A moment bootstrap for the t–J model on the chain at n = 2/3

Spin-½ electrons move on an infinite one-dimensional lattice, and the operators c are projected so that no site is doubly occupied. The bonds are j–(j+1). Each site has two bonds.

  H = Σ_bonds [−t T_ij + J(S_i·S_j − (1/4) n_i n_j)],

with T_ij = Σ_σ (c†_iσ c_jσ + h.c.), n_i = n_i↑ + n_i↓ and S_i the spin at i. Here t = 1 and J = 0.2. There are n = 2/3 electrons per site, and e is the ground-state energy per site. Which families of operators raise the lower bound on e most?

Bounds on e are rounded outwards (lower ones down, upper ones up). Gaps and percentages come from the rounded bounds.

For any operators O_a, the matrix ⟨O_a† O_b⟩ is positive semidefinite. The expectation values (moments) of a ground state averaged over the symmetries of H obey this. So the least energy of all symmetric moments that do, and that have the given density, is a lower bound, which a sum of squares certifies. The equation of motion
  [c_1↑, H] = −[c_0↑ + c_2↑] − 0.05 [n_0 + n_2] c_1↑ + 0.1([S_0 + S_2]·σ c_1)↑ + 0.5 n_1 [c_0↑ + c_2↑] − (S_1·σ [c_0 + c_2])↑
suggests which O to try, with σ the Pauli matrices.

Positive density matrices on single bonds, kept throughout, give e ≥ −0.73334. At that optimum the amplitudes g = ⟨c†_i↑ c_j↑⟩ around a site have Σg² = 2 × 0.167² ≈ 0.056, within Pauli's limit ⟨n↑⟩(1 − ⟨n↑⟩) = 0.333 × 0.667 ≈ 0.222. Operators are taken from windows: those of radius 0 to 15, counted in bonds, around the sites 0 1 2 3 4 5 6 7 hold 8, 10, 12, 14, …, 36 and 38 sites. Taking as O every c_i and c†_i in the largest window gains nothing at this precision. That optimum has Σg² = 2 × 0.167² ≈ 0.056. The site is empty, spin up or spin down with probabilities 0.333, 0.3335 and 0.3335, and Cauchy–Schwarz limits Σg² to 0.333 × 0.3335 ≈ 0.111.

Upper bounds come from trial states. Uncorrelated sites, filled at random, have energy −1/45. A Fermi sea with one fixed spin direction on each site (a net spin of 0.33 per site) gives e ≤ −0.55132. Matrix-product states of bond dimension 16, 40 and 100 give e ≤ −0.60183, −0.60290 and −0.60309. A gap is the distance from a lower bound to −0.60309, relative to the energy −1/45 + 0.60309 ≈ 0.58087 gained over the uncorrelated sites.

Each round now tries every remaining family and keeps the best. One-site operators fill the window of radius 7, and the others that of radius 6, which has 19 bonds. Here a pair i, j is a bond; a triple i, j, k is any three connected sites; l is two bonds from i; ñ_i = n_i − 2/3. Adjoints and all spin components are included. The 5-site ρ is the density matrix of the sites 0 1 2 3 4. A ground state also has ⟨[H, O]⟩ = 0, which is tried for number-conserving O of low degree whose equation needs no new moments. Trials above a size limit were skipped. Each entry is the rise of the rounded lower bound, in percent of the distance 0.13025 from −0.73334 to the upper bound, and 0 stands for anything under 0.05.
family | new moments at first | round 1 | round 2 | round 3 | round 4 | round 5 | round 6
{n_i, S_i, c†_i c_j} | 148 | 68.2 | 15.8 | kept | kept | kept | kept
c_i c_j | 36 | 0 | 0.4 | 0 | 0 | 0 | 0
ñ_i c_j | 107 | 0 | 0.3 | 0 | 0.1 | 0.1 | 0.3
S_i c_j | 159 | 64.4 | 3.4 | 0.3 | kept | kept | kept
ñ_i ñ_j | 19 | 0 | 0 | 0 | 0 | 0 | 0
c†_i c_j c_k | 593 | 0 | 4.0 | 0 | 0.6 | not tried | not tried
c_i c_l | 36 | 0 | 0 | 0 | 0 | 0 | 0
ñ_i c_l | 104 | 0 | 0 | 0 | 0.2 | 0.2 | kept
S_i c_l | 154 | 0 | 1.3 | 0 | 0.7 | kept | kept
S_i S_l | 52 | 0 | 0 | 0.1 | 0.1 | 0 | 0
5-site ρ | 283 | 77.7 | kept | kept | kept | kept | kept
⟨[H, O]⟩ = 0 | 0 | no equations | 0 | 0.1 | 0.1 | 0.1 | 0.1
Once 5-site ρ is in, the gain from c†_i c_j c_k grows from 0% to 4.0%. Once 5-site ρ is in, the gain from S_i c_l grows from 0% to 1.3%. Most of what S_i c_j offered in round 1 is also supplied by 5-site ρ. Most of what {n_i, S_i, c†_i c_j} offered in round 1 is also supplied by 5-site ρ.

In the ladder each row adds to those above it. The last columns are some uncertified means at one optimum. Sums and limits use their unrounded values.
added | moments | largest matrix | seconds for this solve alone | lower bound | gap | T_ij | S_i·S_j | n_i n_j | Σg² | its Cauchy–Schwarz limit
bonds only | 4 | 2 | <0.1 | −0.73334 | 22% | 0.667 | −0.250 | 0.333 | 0.056 | 0.111
c_i | 40 | 38 | <0.1 | −0.73334 | 22% | 0.667 | −0.250 | 0.333 | 0.056 | 0.111
5-site ρ | 323 | 38 | 0.3 | −0.63216 | 5.0% | 0.577 | −0.186 | 0.363 | 0.042 | 0.111
{n_i, S_i, c†_i c_j} | 449 | 61 | 0.6 | −0.61162 | 1.5% | 0.555 | −0.191 | 0.369 | 0.039 | 0.111
S_i c_j | 587 | 76 | 0.9 | −0.61122 | 1.4% | 0.555 | −0.188 | 0.368 | 0.039 | 0.111
S_i c_l | 845 | 112 | 3 | −0.61035 | 1.2% | 0.555 | −0.184 | 0.368 | 0.039 | 0.111
ñ_i c_l | 1058 | 148 | 6 | −0.61009 | 1.2% | 0.555 | −0.183 | 0.368 | 0.039 | 0.111
ñ_i c_j | 1331 | 186 | 10 | −0.60975 | 1.1% | 0.555 | −0.181 | 0.368 | 0.039 | 0.111

From the bound −0.60975 after round 6, leaving out {n_i, S_i, c†_i c_j} costs 0.01321; 5-site ρ costs 0.00811; S_i c_j costs 0.00187; c_i costs 0.00155; S_i c_l costs 0.00097; ñ_i c_l costs 0.00045; ñ_i c_j costs 0.00034.

The gap 0.00666 of the best bound splits among the terms of H by the difference of their uncertified means:
term | coefficient per site | mean in the bound | in the best trial state | part of the gap
T_ij | −1 | 0.55511 | 0.55059 | 0.00452
S_i·S_j | 0.2 | −0.18112 | −0.16990 | 0.00224
n_i n_j | −0.05 | 0.36817 | 0.37051 | −0.00012
These approximate parts add up to 0.00664.

Result: −0.60975 ≤ e ≤ −0.60309, a gap of 1.1%. The best mean-field energy found, −0.55132, is too high by 0.05177 to 0.05843.